Saturation field of competing exchange on the bilayer Union Jack lattice, J = (0.5, −2, 1, 1)

Spins 1/2 sit on the infinite bilayer Union Jack lattice. Its 2D cell has four sites (A1, A2, B1, B2), and A1(1,0) is A1 shifted by (1,0) cells. Each cell's 14 bonds form four symmetry classes:
class 1, J₁ = 0.5: A1–A1(1,0), A1–A1(0,1), A2–A2(1,0), A2–A2(0,1) (in a layer, making separate nets)
class 2, J₂ = −2: A1–B1, A1–B1(−1,0), A1–B1(0,−1), A1–B1(−1,−1), A2–B2, A2–B2(−1,0), A2–B2(0,−1), A2–B2(−1,−1) (in a layer, making separate nets)
class 3, J₃ = 1: A1–A2 (rungs, making dimers)
class 4, J₄ = 1: B1–B2 (rungs, making dimers)
H = Σ J Sᵢ·Sⱼ − h Σ Sᶻᵢ counts each bond once, with ħ = 1. Bound h*, the least h at which the fully polarized state is a ground state.

Bounds are rounded outwards (lower ones down, upper ones up), and a tiny safety margin can shift even round values. Gaps come from the printed bounds.

Let p₁, p₂, p₃, p₄ average the singlet projector Π = 1/4 − S·S by class, and n average ν = 1/2 − Sᶻ. A cell's energy exceeds the polarized state's by −2p₁ + 16p₂ − p₃ − p₄ + 4hn. Since 0 ≤ Πᵢⱼ ≤ νᵢ + νⱼ, and the antiferromagnetic couplings sum to 3 at A1 and 1 at B1, h* ≤ 3.

Give a magnon, or one flipped spin, the amplitudes u = −1, 1, −1, 1 on A1, A2, B1, B2 in every cell. A bond's Π is then (Δu)²/2, and by class Σ(Δu)² is 0, 0, 4 and 4. So h* ≥ (4 + 4)/(2 × 4) = 1.

A search for compact bound states of two, three or four magnons found none that beats one magnon.

Spread the coefficients of −2p₁ + 16p₂ − p₃ − p₄ + 4hn over a cluster to make an operator W, perhaps with added terms whose weights cancel over equivalent places. If W ≥ 0, then summing its symmetry copies shows that no state lies below the polarized one, so h* ≤ h. Here is one of 7 clusters tried with tuned weights, the best trade-off of bound and simplicity in its size range:
I, a triangle with three of its 14 neighbours: A1, B1, A1(0,1), B2, A2, A2(0,1)
The table has the best h at which a search by Newton's method certified each, to 0.001, with the number of free weights in brackets.
cluster | sites | equal weights | tuned weights | added pair terms | added three-site terms | gap relative to 1.000 | seconds
I | 6 | 1.001 | none free | none free | none free | 0.10% | 0.3

At h = 1.01, number the sites of I from 1 to 6 and share out these weights evenly:
Π, class 1, total −2: −2 over 1–3, 5–6
Π, class 2, total 16: 16 over 1–2, 2–3, 4–5, 4–6
Π, class 3, total −1: −1 over 1–5, 3–6
Π, class 4, total −1: −1 over 2–4
ν, A sites, total 2.02: 2.02 over 1, 3, 5, 6
ν, B sites, total 2.02: 2.02 over 2, 4
With 1 to 6 flipped spins, W's lowest levels are 0.0067, 0.19, 0.59, 1.5, 2.7, 4.0. Interval Cholesky factorization proves W ≥ 0.0066 outside the polarized state, where it vanishes, so h* ≤ 1.01. The table's 1.001 comes from a separate certificate at that h, with equal weights.

The best upper bound is the table's entry for I with equal weights, whose certificate isn't printed. So 1.000 ≤ h* ≤ 1.001. The two sides are only 0.001 apart.